Two strictly correlated electrons in a Gaussian cloud with a dome-shaped core

In continuous three-dimensional space, two electrons have a density ρ that is the sum of a part ∝ (1 − r²/4)² for r < 2, holding 1, and a part ∝ exp(−r²/9), holding 1. Pairs at distance d repel with w = exp(−d/2)/d. V is the least mean repulsion of any plan, a joint distribution of the two positions with density ρ.

Bounds on the repulsion are rounded outwards (lower ones down, upper ones up). Gaps come from the printed numbers.

The distance is at most r₁ + r₂, with equality on opposite sides of the centre. Its mean is therefore at most ∫rρ ≈ 1·1.09375 + 1·3.385 ≈ 4.479, and as w is falling and convex, V ≥ w(∫rρ) ≥ 0.0237. Convexity also makes it best to match small radii with large ones, since swapping partners brings two distances closer together whenever one pair has both larger radii. With N(r) the mean number within r, the optimal plan has N(r₁) = t and N(r₂) = 2 − t, for t uniform in (0, 1). The two radii meet at r = 1.59.

To bound its energy, cut t into K equal slices. Since w is convex, a pair's mean repulsion in a slice is at least w at its mean distance (Jensen), and at most the chord of w there, drawn across all distances that the positions' ranges allow (w at the least, if they are unbounded). For K = 5, with the chords from unrounded radii:
t | inner radius | outer radius | mean distance | repulsion ≥ | ≤
0 to 0.2 | 0 to 0.743 | 4.57 to ∞ | 0.546 + 5.52 | 0.0079 | 0.0223
0.2 to 0.4 | 0.743 to 0.976 | 3.64 to 4.57 | 0.8656 + 4.076 | 0.0171 | 0.0187
0.4 to 0.6 | 0.976 to 1.17 | 2.90 to 3.64 | 1.07 + 3.27 | 0.0263 | 0.0281
0.6 to 0.8 | 1.17 to 1.36 | 2.13 to 2.90 | 1.263 + 2.525 | 0.0397 | 0.0428
0.8 to 1 | 1.36 to 1.59 | 1.59 to 2.13 | 1.47 + 1.79 | 0.0601 | 0.0633

Averaging over the slices, with the last upper bound standing for V in gap/V:
K | V ≥ | V ≤ | gap/V | time
1 | 0.0237 | 0.2851 | 855% | <0.01 s
2 | 0.0285 | 0.0612 | 107% | <0.01 s
5 | 0.03022 | 0.03504 | 16% | <0.01 s
20 | 0.03053 | 0.03091 | 1.2% | 0.02 s
100 | 0.0305631 | 0.0305864 | 0.076% | 0.09 s
500 | 0.03056502 | 0.03056682 | 0.0059% | 0.5 s

The dual certificate is the Kantorovich potential u, with u′(r) = w′(r + f), where f is the partner's radius, and u(∞) = 0. Then u(r₁) + u(r₂) − w(d) is greatest on the plan, where it equals 0.1170, so V = ∫ρu − 0.1170. Uncertified values:
r | N(r) | f | w(r + f) | u(r) | u(f)
0.26 | 0.010 | 7.15 | 0.0033 | 0.1167 | 0.0036
0.45 | 0.049 | 5.94 | 0.0064 | 0.1162 | 0.0073
0.67 | 0.151 | 4.88 | 0.0112 | 0.1149 | 0.0134
0.87 | 0.301 | 4.055 | 0.0173 | 0.1129 | 0.0214
1 | 0.424 | 3.55 | 0.0226 | 0.1111 | 0.0285
1.2 | 0.633 | 2.78 | 0.0343 | 0.1070 | 0.0444
1.3 | 0.739 | 2.38 | 0.0432 | 0.1040 | 0.0561
1.5 | 0.931 | 1.6946 | 0.0634 | 0.0953 | 0.0851
1.7 | 1.072 | 1.4965 | 0.0633 | 0.0848 | 0.0954
2.5 | 1.292 | 1.27 | 0.0403 | 0.0523 | 0.1050
3.6 | 1.590 | 0.987 | 0.0220 | 0.0277 | 0.1113
4.9 | 1.851 | 0.666 | 0.0111 | 0.0132 | 0.1149